Temple's bound for an excited level of H₉⁸⁺ as a centred square prism

Nucleus 1 (charge 1) is at (0,0,0); nuclei 2–5 (charge 1) are at height z = 4.8, 2.8 from the z axis, at azimuths 0°, 90°, 180° and 270°; nuclei 6–9 (charge 1) are at height z = −4.8, 2.8 from the z axis, at azimuths 0°, 90°, 180° and 270°. They are held fixed. An electron in ℝ³, at distances r₁, …, r₉ from them, has H = −½Δ − 1/r₁ − … − 1/r₉ in atomic units. We enclose the lowest level E that transforms like z under D₄h, about the centroid, from a trial function's mean ⟨H⟩ and variance σ².

Bounds are rounded outwards (lower ones down, upper ones up), and gaps come from the printed numbers. Each basis's ⟨H⟩ and Eckart's numerator are rounded up, and ρ and Eckart's denominator down.

The point group D₄h makes the sites within {2–9} equivalent. The distances, which the sums use unrounded, are
site | to 1 | to 2–9 | others' charge/distance, summed
1 | – | 5.56 (×8) | 1.44
2 | 5.56 | 3.96 (×2), 5.6, 9.6, 10.4 (×2), 11.1 | 1.25

All trial functions below have E's symmetry. If ρ is at most the next level of that symmetry, then ⟨(H−E)(H−ρ)⟩ ≥ 0, so E ≥ ⟨H⟩ − σ²/(ρ − ⟨H⟩) once ⟨H⟩ < ρ. Birman–Schwinger with N Sturmian shells on each of the 9 sites and a bounded tail certifies these floors under the first three such levels:
N | lowest | second | third | time
2 | −6.73 | −5.02 | −5.02 | 40 ms
4 | −3.39 | −2.39 | −2.24 | 40 ms
6 | −2.41 | −1.86 | −1.68 | 60 ms
8 | −2.09 | −1.63 | −1.52 | 0.1 s
12 | −1.93 | −1.54 | −1.37 | 0.6 s
18 | −1.903 | −1.525 | −1.347 | 7.8 s
So take ρ = −1.53.

As a first trial function u, add up
e^(−0.06rᵢ²) + 10e^(−0.3rᵢ²) + 9e^(−2rᵢ²) for i = 2–5, and its negative for i = 6–9.
With T = −½Δ and V = T − H, normalized u has ⟨T⟩ = 0.306, ⟨V⟩ = 2.128, ‖Tu‖² = 0.464, 2⟨Tu,Vu⟩ = 2.112 and ⟨V²⟩ = 5.188. So ⟨H⟩ is in [−1.823, −1.822] and σ² = ‖Hu‖² − ⟨H⟩² ≈ 0.464 − 2.112 + 5.188 − 3.323, from unrounded integrals, is at most 0.218, which gives E ≥ −1.823 − 0.218/0.292 ≥ −2.57.

Now give each site Gaussians with exponents 0.006×2.5ʲ, j = 0–32 for s, 0–16 for p, 0–7 for d and 2–5 for f, and keep their combinations of that symmetry; the interval integrals take 32 s. Temple uses the Ritz vector, and Lehmann's bound is Temple's maximized over the basis, which grows in j or in angular momentum, whichever gives the smaller σ². The split is the percentage of σ² within 0.15 of a site, from 0.15 to 1.5, and beyond 1.5 (uncertified).
basis | size | ⟨H⟩ | σ² ≤ | split | Temple | Lehmann | its gap/(−E)
s, j≤4 | 5 | −1.784 | 0.215 | 31/49/20 | −2.64 | −2.52 | 39%
sp, j≤4 | 20 | −1.850 | 0.152 | 38/51/11 | −2.33 | −2.05 | 11%
sp, j≤7 | 32 | −1.889 | 0.144 | 84/13/3 | −2.30 | −2.02 | 6.9%
sp, j≤11 | 48 | −1.8912 | 0.0346 | 86/2/12 | −1.987 | −1.959 | 3.6%
sp, j≤16 | 68 | −1.8912 | 0.00790 | 40/9/51 | −1.914 | −1.911 | 1.0%
spd, j≤16 | 92 | −1.89499 | 0.00356 | 86/2/12 | −1.9048 | −1.9040 | 0.48%
spd, j≤21 | 97 | −1.89499 | 0.000822 | 40/8/52 | −1.8973 | −1.8968 | 0.096%
spdf, j≤21 | 117 | −1.895243 | 0.000332 | 94/<1/6 | −1.89616 | −1.89612 | 0.046%
spdf, j≤26 | 122 | −1.895243 | 5.29×10⁻⁵ | 60/4/36 | −1.89539 | −1.89539 | 0.0078%
spdf, j≤32 | 128 | −1.8952435 | 2.35×10⁻⁵ | 9/9/82 | −1.895308 | −1.895305 | 0.0032%
In the last row Temple's bound is 2.35×10⁻⁵/0.365 ≈ 6.4×10⁻⁵ under ⟨H⟩, and beats the Sturmian floor −1.903.

Raising the top exponent from 1.4×10⁶ to 1.3×10⁸ divides σ² by 6.3 and lifts Temple's bound by 0.00077, while the unrounded ⟨H⟩ moves by less than 10⁻⁹. In the row sp, j≤7, Lehmann's vector cuts Temple's error, measured from −1.8952435, 3.2-fold although only 50% of it is the wanted state; 48% is the last row's second Ritz state, at −1.52.

Leaving out some of the 128 functions moves the two unrounded bounds as follows:
left out | ⟨H⟩ rises by | Lehmann falls by
j>11 | 7.7×10⁻⁶ | 0.021
exponents up to 0.015 | 5.9×10⁻⁸ | 1.7×10⁻⁷
p | 0.0027 | 0.012
d | 0.00084 | 0.0027
f | 0.00025 | 0.00056
those on {1} | 0.00014 | 0.00015
those on {2–9} | 0.094 | 0.10

The second level's floor from N = 4, −2.39, is under E itself and can't serve as ρ. With ρ = −1.86 from N = 6, Temple's last gap would be 0.00067 in place of 6.4×10⁻⁵. Lehmann's method with two levels under ρ = −1.35 gives E ≥ −1.895284. Its floor for the second level of this symmetry, with the second Ritz value, puts that level in [−1.52162, −1.52074], which is [0.37362, 0.37455] above E. By Eckart's inequality, at most (⟨H⟩ − E)/(ρ − E) ≤ 4.1×10⁻⁵/0.365 ≤ 0.00012 of the last Ritz vector's squared norm lies outside the true state. Altogether −1.895284 ≤ E ≤ −1.8952435.